Is there a gap in a qutrit chain with the moves 00 ↔ 21 and 02 ↔ 20?

Each site of an infinite chain has the states |0⟩, |1⟩, |2⟩, and H = Σhᵢ, where hᵢ acts on 2 consecutive sites as 2P₁ + P₂ + 2P₃, with orthogonal projectors on
P₁: |00⟩ − |21⟩
P₂: |02⟩ − 3|20⟩
P₃: the span of |10⟩, |12⟩, |22⟩
Bound Δ, the infimum of the positive spectrum over all finite defects and domain walls between zero-energy states.

All bounds are rounded outwards (lower ones down, upper ones up). The percentage width comes from the printed bounds, as does the percentage after “at least”, which is rounded down.

The moves conserve the count N(1) − N(2). Up to period 3, the repeating pattern on which no term acts is 1.

Upper bounds. H maps a finite defect in such patterns only to other shapes and positions of it, and any positive level among these is at least Δ. A search of hundreds of defects for low levels gave these examples:
- …111 01012 111… and …111 010100 111… form a closed class, which stays in place. On it H = [[7,−1], [−1,7]]. Here the lowest level is 6.
- …111 012 111… and …111 0100 111… form a closed class, which stays in place. On it H = [[5,−1], [−1,5]]. Here the lowest level is 4.
- …111 0 111… cannot move. On it H = 2.

On 3 sites, h₁+h₂ splits the strings on which it acts into connected classes:
000 021 201 210: [[20,−10,0,−10], [−10,11,−3,0], [0,−3,9,0], [−10,0,0,30]]/10, characteristic polynomial 10x⁴ − 70x³ + 149x² − 106x + 18, eigenvalues 0.245, 0.955, 2.06, 3.74
001 211: [[1,−1], [−1,1]], eigenvalues 0, 2
002 020 200 212 221: [[11,−3,0,−10,0], [−3,10,−3,0,0], [0,−3,19,0,−10], [−10,0,0,30,0], [0,0,−10,0,30]]/10, characteristic polynomial (x − 1)(100x⁴ − 900x³ + 2691x² − 2937x + 892), eigenvalues 0.489, 1, 1.48, 3.43, …
010 (and 4 more with this spectrum): 2
022 202 220: [[21,−3,0], [−3,10,−3], [0,−3,29]]/10, characteristic polynomial 100x³ − 600x² + 1091x − 564, eigenvalues 0.882, 2.17, 2.95
100 121: [[3,−1], [−1,3]], eigenvalues 2, 4
102 120: [[21,−3], [−3,29]]/10, eigenvalues 2, 3
122 (and 1 more with this spectrum): 4

A short certificate, checked exactly, is M = 0.2{h₁,h₂} + 0.8{h₂,h₃} + {h₁,h₃} + ΣᵢΣ_P aᵢ(P) g(P) Pᵢ ≥ 0, where h = Σg(P) P:
projector | g | a₁, a₂, a₃ | g − Σa
P₁ | 2 | 1.8, 0.05, −1.03 | 1.18
P₂ | 1 | 0.25, 0.7, −1.13 | 1.18
P₃ | 2 | 0.01, 0.8, 0.01 | 1.18
The anticommutators have total weight 1 at each distance up to 2, as in H², and farther terms commute and have products ≥ 0. So the translates of M add up to at most H² − 1.18H, and Δ ≥ 1.18.

Lower bounds. Let εₘ be the least nonzero level of m consecutive terms with open ends. Terms more than 1 apart commute, so their products are ≥ 0, and ‖h‖ ≤ 2. Squaring the block and adding its translates, as Knabe did, then gives Δ ≥ (mεₘ − 2)/(m − 1), which no length below makes positive. Gosset and Mozgunov's weights j(m + 1 − j) on the terms give (28/27)(ε₆ − 3/14) at m = 6. More flexibly, a semidefinite program makes Σᵢⱼhᵢhⱼ/(m − |i − j|) − γΣhᵢ/m + Y⊗1 − 1⊗Y ≥ 0 on the block, where Y acts on the excited states of m − 1 terms, within each class of strings that they connect. Over all translates Y cancels and only distant products are missing, so H² ≥ γH and Δ ≥ γ.
m | largest matrix | εₘ ≥ | in the class of | Gosset–Mozgunov | unknowns in Y | γ | seconds
2 | 5 | 0.2445 | 000 | none | 5 | fails (≈ −0.78) | 0.04
3 | 12 | 0.2445 | 0001 | none | 45 | 1.79 | 0.2
4 | 30 | 0.2445 | 00011 | none | 254 | 1.99999 | 0.4
5 | 76 | 0.2445 | 000111 | none | – | not run | 0.1
6 | 196 | 0.2445 | 0001111 | 0.0313 | – | not run | 0.3

What mattered at m = 4. Each version of that inequality is limited by a worst block state (uncertified), whose products at distance 0, 1, … add up to about the best γ, in units of its energy. With Y = 0 it has 50, 50, ≈0, ≈0% of its energy on successive terms, whereas Y forces equal shares.
version | % of its energy in the leading parts of h | products by distance | γ
Y = 0 | P₁: 66, P₃: 32, P₂: 2 | 1.982, −2.315, ≈0, ≈0 | none
no products beyond distance 1 | P₂: 54, P₃: 24, P₁: 22 | 1.463, −0.692 | 0.770
full | P₃: 100 | 2.000, ≈0, ≈0, ≈0 | 1.99999

So 1.99999 ≤ Δ ≤ 2, a width of under 0.001% of the upper bound. The level ε₆ ≤ 0.2446, with 51, 49, ≈0, ≈0, ≈0, ≈0% of its energy on successive terms, lies at least 87% below Δ: the ends put it inside the bulk gap.